Hydrogen in a hard sphere with a square-planar field, an electric field and a magnetic field

In atomic units and without spin, H = ½(p + A)² − 1/r + 0.0001(x⁴ − 6x²y² + y⁴) + 0.02z, with A = 0.1(−y, x, 0), in the continuum ball r < 6, with ψ = 0 at its wall. Enclose E, the lowest level with L_z ≡ 0 mod 4. Levels are counted within that sector.

Bounds are rounded outwards (lower ones and floors down, upper ones up). Gaps come from the printed numbers.

Split off U = 0.0001(x⁴ − 6x²y² + y⁴) + 0.02z + 0.005(x² + y²), which is at least −0.1296 − 0.12 = −0.2496 in the ball. The rest, including 0.1L_z, separates, and local energies bound its first levels:
level | orbital (m) | at least | with U = −0.2496
1 | 1s | −0.4993 | −0.7489
2 | 2p (0) | −0.0556 | −0.3052
3 | 2s | 0.0127 | −0.2369
4 | 3d (0) | 0.1803 | −0.0693
5 | 5g (−4) | 0.2875 | 0.0379

Try f = (6 − r)Y(0, 0), where Y(ℓ, m) are normalized spherical harmonics with Condon–Shortley signs.
  (x⁴ − 6x²y² + y⁴)Y(0, 0) = r⁴[(4√70/105)Y(4, 4) + (4√70/105)Y(4, −4)], and ⟨r⁴⟩ = 1080/7.
  zY(0, 0) = r[(√3/3)Y(1, 0)], and ⟨r⟩ = 3.
  (x² + y²)Y(0, 0) = r²[(2/3)Y(0, 0) − (2√5/15)Y(2, 0)], and ⟨r²⟩ = 72/7.
With ⟨½p²⟩ = 5/36 and ⟨1/r⟩ = 5/12, E ≤ 5/36 − 5/12 + 6/175 ≤ −0.2434, and the variance is 0.09630. Temple's bound E ≥ ⟨H⟩ − variance/(ρ − ⟨H⟩) needs a floor ρ under level 2 but above ⟨H⟩, and −0.3052 is too low.

To raise it, replace U by sU − 0.2496(1 − s), so that every level rises with s. A floor ρ for one level then stays valid at larger s. There, each negative root of (H − ρ)v = μ(H − ρ)²v in a basis gives a floor ρ + 1/μ for one of the levels below (Lehmann). With 263 polynomials, and each s chosen beforehand from their Ritz values:
s | floor used | new floors, from level 1 | seconds, given the matrices
0.35 | 0.0379 for level 5 | −0.6583, −0.2128, −0.1336, 0.0297 | 0.02
0.85 | 0.0297 for level 4 | −0.5294, −0.0874, 0.0168 | 0.03
1 | 0.0168 for level 3 | −0.4908, −0.0509 | 0.02
With ρ = −0.0509 as the floor for level 2, the single function f gives about −0.24349 − 0.09630/0.1926, so E ≥ −0.75. Four orthogonal functions, each normalized, do better:
function | row of H | row of H² | coefficient
(6 − r)Y(0, 0) | −0.2435, 0.2432, 0.0370, 0 | 0.1556, −0.1091, −0.0032, 0.0124 | 5
(6 − r)(r − 3)Y(0, 0) | 0.2432, 0.0400, 0.0245, 0.0316 | −0.1091, 0.3270, 0.0180, 0.0346 | −1
r(6 − r)Y(1, 0) | 0.0370, 0.0245, 0.0300, 0.1861 | −0.0032, 0.0180, 0.0535, 0.1897 | −3
r(6 − r)(r − 15/4)Y(1, 0) | 0, 0.0316, 0.1861, 0.5618 | 0.0124, 0.0346, 0.1897, 0.8370 | 1
That mixture has ⟨H⟩ ≈ −9.7905/36 ≈ −0.2720, ⟨H²⟩ ≈ 5.7471/36 ≈ 0.1596 and variance 0.0856, so −0.66 ≤ E ≤ −0.27.

Lehmann's lower bound is Temple's for the best mixture. Here it and Ritz's upper bound use polynomials in r, x, y and z that vanish at the wall, and Δ ≈ 0.440 is the distance to level 2.
degree | functions | Lehmann from −0.3052 | Lehmann from −0.0509 | Ritz | gap/Δ | seconds, given the matrices
1 | 1 | no bound | −0.75 | −0.24 | 1.2 | 0.003
2 | 3 | −2.1 | −0.68 | −0.38 | 0.68 | 0.003
3 | 6 | −1.07 | −0.64 | −0.46 | 0.41 | 0.003
4 | 10 | −0.67 | −0.549 | −0.486 | 0.14 | 0.003
5 | 17 | −0.512 | −0.4986 | −0.4903 | 0.019 | 0.003
7 | 40 | −0.49081 | −0.490750 | −0.490708 | 9.5e-5 | 0.003
9 | 77 | −0.49070977 | −0.490709658 | −0.490709580 | 1.8e-7 | 0.006

The best function has ⟨x⁴ − 6x²y² + y⁴⟩ ≈ −0.0868 (f has 0), ⟨z⟩ ≈ −0.0782 (f has 0) and ⟨x² + y²⟩ ≈ 1.83 (f has 6.86), and its largest weights are 0.9982 on Y(0, 0), 0.0016 on Y(1, 0), 1.1e-4 on Y(2, 0), 3.3e-6 on Y(4, −4) and 9.2e-7 on Y(3, 0) (uncertified).

Scaling the applied fields:
factor | steps in s | level 2's floor before | after | lower | upper
0.1 | 0 | −0.0806 | −0.0806 | −0.499190 | −0.499189
0.3 | 1 | −0.1305 | −0.0702 | −0.498487 | −0.498486
0.7 | 2 | −0.2304 | −0.0538 | −0.495022 | −0.495021
1 | 3 | −0.3052 | −0.0509 | −0.490710 | −0.490709
1.3 | 4 | −0.3801 | −0.0463 | −0.485048 | −0.485047